The equation of state of the infinite-U Hubbard model on the staggered dimer ladder

Spin-½ electrons move on an infinite one-dimensional lattice with sites A, B, C and D in each cell, and the operators c are projected so that no site is doubly occupied. Each cell's bonds, with the far end's cell offset in brackets, are of three types:
  α (strong legs): A–B, D–C(1), with t = 1
  β (weak legs): C–D, B–A(1), with t = 0.3
  γ (rungs): A–C, B–D, with t = 0.5
Each site has three bonds.

  H = −Σ_bonds t T_ij,

with T_ij = Σ_σ (c†_iσ c_jσ + h.c.) and n_i = n_i↑ + n_i↓. Let e(n) be the ground-state energy per site at n electrons per site. What do bounds on it prove about the chemical potential, the charge gap at n = 1/4 and phase separation?

Bounds are rounded outwards (lower ones down, upper ones up), and the lines' intercepts down; a tiny safety margin can shift even round values. Percentages come from the printed numbers.

Lower bounds come from Anderson's argument. In a symmetry-averaged state equivalent terms have equal means, so one cell of H − μ Σ n_i has the same mean as any cluster operator h with the same total coefficient for each type of term. That mean is at least the lowest level of h over all particle numbers. All sites are equivalent. The coefficients are optimized on the sites A0 B0 C0 D0 C1, and then on A0 B0 D0 A1 B1 C1 D1 A2 B2 C2, there with T_ij and S_i·S_j allowed on further pairs (S_i the spin at i), in 8 s a point. Sites are named by position, so B1 is site B of cell 1. Upper bounds are from matrix-product states of bond dimension up to 56. The gap between the two is given relative to the energy that the upper bound gains over uncorrelated sites, filled at random. These have energy 0.

At n = 1/4, with sites numbered from 1 as listed, the coefficients on five sites, at μ = −1.14, round to
  h = −0.91 T_12 − 1.09 T_45 − 0.6 T_34 − 0.31 T_13 − 0.69 T_24 + 0.77 n_1 + 1.04 n_2 + 0.41 n_3 + 1.68 n_4 + 0.66 n_5.
With 0, 1, 2, … electrons the lowest levels are about 0.00, −0.532, −0.534, 0.07, 1.77, 4.56. The proved minimum gives e ≥ [−0.5344 − 1.14]/4 = −0.4186. A separate certificate, not shown, has less rounded coefficients, and its own minimum over all particle numbers gives −0.4182.

The table's other lower bounds, including all those on 10 sites, come from separate certificates that are not shown. Unless stated otherwise, what follows uses the better lower bound in each row. Each certificate holds at every density, as a line of slope μ below e(n).
n | lower bound, 5 sites | lower bound, 10 sites | upper bound | gap | the better bound's line
1/8 | −0.2251 | −0.2196 | −0.2142 | 2.5% | −0.0238 − 1.567n
1/4 | −0.4182 | −0.3922 | −0.3819 | 2.7% | −0.1135 − 1.115n
3/8 | −0.5522 | −0.5052 | −0.4920 | 2.7% | −0.2337 − 0.724n
1/2 | −0.5914 | −0.5554 | −0.5477 | 1.4% | −0.5819 + 0.053n
7/12 | −0.5721 | −0.5206 | −0.5088 | 2.3% | −0.8286 + 0.528n
5/8 | −0.5432 | −0.4923 | −0.4799 | 2.6% | −0.9961 + 0.806n
3/4 | −0.4151 | −0.3750 | −0.3663 | 2.4% | −1.1768 + 1.069n
5/6 | −0.3001 | −0.2777 | −0.2708 | 2.5% | −1.4169 + 1.367n
7/8 | −0.2251 | −0.2181 | −0.2122 | 2.8% | −1.5201 + 1.488n
Exactly, e(0) = 0.

Since e is convex, its slopes on either side of n lie between those of any chords to a lower and a higher density. The best chords give:
  n = 1/8: μ ≥ (−0.2196 − 0)/0.125 ≥ −1.76 and μ ≤ (−0.3819 + 0.2196)/0.125 ≤ −1.29
  n = 1/4: μ ≥ (−0.3922 + 0.2142)/0.125 ≥ −1.43 and μ ≤ (−0.4920 + 0.3922)/0.125 ≤ −0.79
  n = 3/8: μ ≥ (−0.5052 + 0.3819)/0.125 ≥ −0.99 and μ ≤ (−0.5477 + 0.5052)/0.125 ≤ −0.34
  n = 1/2: μ ≥ (−0.5554 + 0.4920)/0.125 ≥ −0.51 and μ ≤ (−0.5088 + 0.5554)/(1/12) ≤ 0.56
  n = 7/12: μ ≥ (−0.5206 + 0.5477)/(1/12) ≥ 0.32 and μ ≤ (−0.3663 + 0.5206)/(1/6) ≤ 0.93
  n = 5/8: μ ≥ (−0.4923 + 0.5477)/0.125 ≥ 0.44 and μ ≤ (−0.3663 + 0.4923)/0.125 ≤ 1.01
  n = 3/4: μ ≥ (−0.3750 + 0.4799)/0.125 ≥ 0.83 and μ ≤ (−0.2708 + 0.3750)/(1/12) ≤ 1.26
  n = 5/6: μ ≥ (−0.2777 + 0.3663)/(1/12) ≥ 1.06 and μ ≤ (−0.2122 + 0.2777)/(1/24) ≤ 1.58
  n = 7/8: μ ≥ (−0.2181 + 0.2708)/(1/24) ≥ 1.26
The charge gap at n = 1/4, the jump of the slope, is at most −0.79 + 1.43 = 0.64. Chords cannot show that it is positive.

If two densities coexist, e is linear between them. That rules out these pairs, and any that enclose them:
  0 and 1/4: mixed with weights 1/2 and 1/2, they have energy at least −0.1961, but e(1/8) ≤ −0.2142;
  1/8 and 3/8: mixed with weights 1/2 and 1/2, they have energy at least −0.3624, but e(1/4) ≤ −0.3819;
  1/4 and 1/2: mixed with weights 1/2 and 1/2, they have energy at least −0.4738, but e(3/8) ≤ −0.4920;
  3/8 and 7/12: mixed with weights 2/5 and 3/5, they have energy at least −0.5145, but e(1/2) ≤ −0.5477;
  1/2 and 3/4: mixed with weights 1/2 and 1/2, they have energy at least −0.4652, but e(5/8) ≤ −0.4799;
  5/8 and 5/6: mixed with weights 2/5 and 3/5, they have energy at least −0.3636, but e(3/4) ≤ −0.3663;
  3/4 and 7/8: mixed with weights 1/3 and 2/3, they have energy at least −0.2704, but e(5/6) ≤ −0.2708.

At a given μ the density minimizes e − μn. A line a + sn and a trial value Φ of e − μn then require a + (s − μ)n ≤ Φ.
  At μ = −1 the state with n = 1/4 reaches −0.1319, so n ≥ (−0.1319 + 0.0238)/(−1.567 + 1) ≥ 0.19 and n ≤ (−0.1319 + 0.2337)/(−0.724 + 1) ≤ 0.37.
  At μ = −0.3 the state with n = 1/2 reaches −0.3977, so n ≥ (−0.3977 + 0.2337)/(−0.724 + 0.3) ≥ 0.38 and n ≤ (−0.3977 + 0.8286)/(0.528 + 0.3) ≤ 0.53.
  At μ = 0.3 the state with n = 1/2 reaches −0.6977, so n ≥ (−0.6977 + 0.5819)/(0.053 − 0.3) ≥ 0.46 and n ≤ (−0.6977 + 0.8286)/(0.528 − 0.3) ≤ 0.58.
  At μ = 0.9 the state with n = 5/8 reaches −1.0424, so n ≥ (−1.0424 + 0.8286)/(0.528 − 0.9) ≥ 0.57 and n ≤ (−1.0424 + 1.1768)/(1.069 − 0.9) ≤ 0.80.